Partition function of an Ising spin glass on a random graph

Spins σ = ±1 on sites a to i have H = −ΣJσσ′ over 16 bonds.
J = 1: ai, be, bg, cg
J = −1: ah, ch, dg, fh, gh
J = 2: ad, af, ag, bi, hi
J = −2: eg, fi
Bound ln Z at kT = 3.

Bounds are rounded outwards (lower ones down, upper ones up), and the gaps between them come from the printed numbers.

As a trial state, keep only the tree ad, af, ag, bi, ch, eg, fi, hi. Correlations multiply along it, with t₁ = tanh(1/3) = 0.3215 and t₂ = tanh(2/3) = 0.5828, so the other bonds' J⟨σσ⟩ are: ah via fi, t₂³; ai via f, −t₂²; be via ifag, t₂⁵; bg via ifa, −t₂⁴; cg via hifa, t₁t₂⁴; dg via a, −t₂²; fh via i, t₂²; gh via afi, t₂⁴. Gibbs–Bogoliubov adds (−t₂² + t₂³ + t₁t₂⁴ + t₂⁵)/T to 9 ln 2 + 7 ln cosh(2/3) + ln cosh(1/3), so ln Z ≥ 7.732. Retuning the tree's correlations gives 7.827, with hi moving most, to 0.84.

If a random tree contains each bond with probability ρ, then H is the mean of tree models with couplings J/ρ, and convexity bounds ln Z from above. With the two trees
ad, af, ah, bg, cg, eg, fi, gh
ag, ai, be, bi, ch, dg, fh, hi
equally likely, ln Z ≤ 9 ln 2 + (7/2) ln cosh(4/3) + (9/2) ln cosh(2/3) ≤ 9.648. Weighting all spanning trees by Π|J| makes ρ = |J| times the effective resistance: it runs from about 0.29 on ai to about 0.75 on eg. The unrounded values give 9.561.

Any n sites can hold Σρ ≤ n − 1, and within that limit the best ρ evens out |J|/ρ. Taking the densest part each time, and then contracting it, gives the bonds among a, b, d, e, f, g, h, i, with Σ|J| = 21 for seven tree bonds; then cg, ch, with Σ|J| = 2 for one tree bond. So ln Z ≤ 9 ln 2 + 7 ln cosh(1) + ln cosh(2/3) ≤ 9.483, whatever the signs.

Splitting Z by the relative signs of some spins merges them into one, which feels the sum of their fields. Each line bounds one branch's ln Z with its own best ρ, after any constant ΣJσσ′/T among the merged spins.
a = i: field 2b + 2d + 2g + h; 1/3 + 8 ln 2 + 4 ln cosh(11/12) + 2 ln cosh(2/3) + ln cosh(1/3) ≤ 7.8354
a = −i: field −2b + 2d + 4f + 2g − 3h; −1/3 + 8 ln 2 + 2 ln cosh(4/3) + 4 ln cosh(1) + ln cosh(2/3) ≤ 8.5692
a = i = g: field 3b + c + d − 2e; 1 + 7 ln 2 + 2 ln cosh(1) + 4 ln cosh(1/3) ≤ 6.938
a = i = −g: field b − c + 3d + 2e + 2h; −1/3 + 7 ln 2 + ln cosh(1) + 4 ln cosh(2/3) + ln cosh(1/3) ≤ 5.837
a = −i = g: field −b + c + d − 2e + 4f − 4h; 1/3 + 7 ln 2 + 2 ln cosh(3/2) + 3 ln cosh(2/3) + ln cosh(1/3) ≤ 7.574
a = −i = −g: field −3b − c + 3d + 2e + 4f − 2h; −1 + 7 ln 2 + ln cosh(4/3) + 4 ln cosh(1) + ln cosh(2/3) ≤ 6.502
a = i = g = b: field c + d − e; 2 + 6 ln 2 + 5 ln cosh(1/3) ≤ 6.4317
a = i = g = −b: field c + d − 3e; 6 ln 2 + ln cosh(1) + 4 ln cosh(1/3) ≤ 4.8109
a = i = −g = b: field −c + 3d + 3e + 2h; 6 ln 2 + 2 ln cosh(1) + 2 ln cosh(2/3) + ln cosh(1/3) ≤ 5.4960
a = i = −g = −b: field −c + 3d + e + 2h; −2/3 + 6 ln 2 + ln cosh(1) + 2 ln cosh(2/3) + 2 ln cosh(1/3) ≤ 4.4501
a = −i = g = b: field c + d − e + 4f − 4h; 6 ln 2 + 2 ln cosh(3/2) + ln cosh(2/3) + 2 ln cosh(1/3) ≤ 6.1864
a = −i = g = −b: field c + d − 3e + 4f − 4h; 2/3 + 6 ln 2 + 2 ln cosh(3/2) + ln cosh(1) + ln cosh(2/3) + ln cosh(1/3) ≤ 7.2323
a = −i = −g = b: field −c + 3d + 3e + 4f − 2h; −2 + 6 ln 2 + ln cosh(4/3) + 3 ln cosh(1) + ln cosh(2/3) ≤ 4.3751
a = −i = −g = −b: field −c + 3d + e + 4f − 2h; 6 ln 2 + ln cosh(4/3) + 2 ln cosh(1) + ln cosh(2/3) + ln cosh(1/3) ≤ 5.9959
The table sums Z over these branches and those of further splits, giving each its own retuned tree for the lower bound. The spins are picked greedily for the upper bound, in an untimed search. Gaps are relative to ln Z − 9 ln 2, which by enumeration is 1.854.
spins merged | ln Z ≥ | ln Z ≤ | gap | time
ai | 7.989 | 8.962 | 52% | 0.07 s
aig | 8.057 | 8.291 | 13% | 0.1 s
aigb | 8.082 | 8.139 | 3.1% | 0.1 s
aigbh | 8.091 | 8.092 | 0.054% | 0.03 s

Of eight rings of 3 bonds, adg, afi, ahi and beg are frustrated; of nine rings of 4 bonds, adgh, afhi, aghi, ahfi and bghi are frustrated. Enumeration gives the levels −17 (×2), −15 (×2), −13 (×4), −11 (×16), … and ln Z = 8.092. Bethe's choice ρ = 1 gives 8.182, which the bounds already show to be too high. At other temperatures, without branching, ln Z is bounded as follows.
T | tree ≥ | exact | reweighted ≤
12 | 6.33 | 6.36 | 6.47
6 | 6.62 | 6.73 | 7.14
3/2 | 12.46 | 12.52 | 16.23
3/4 | 23.43 | 23.44 | 31.37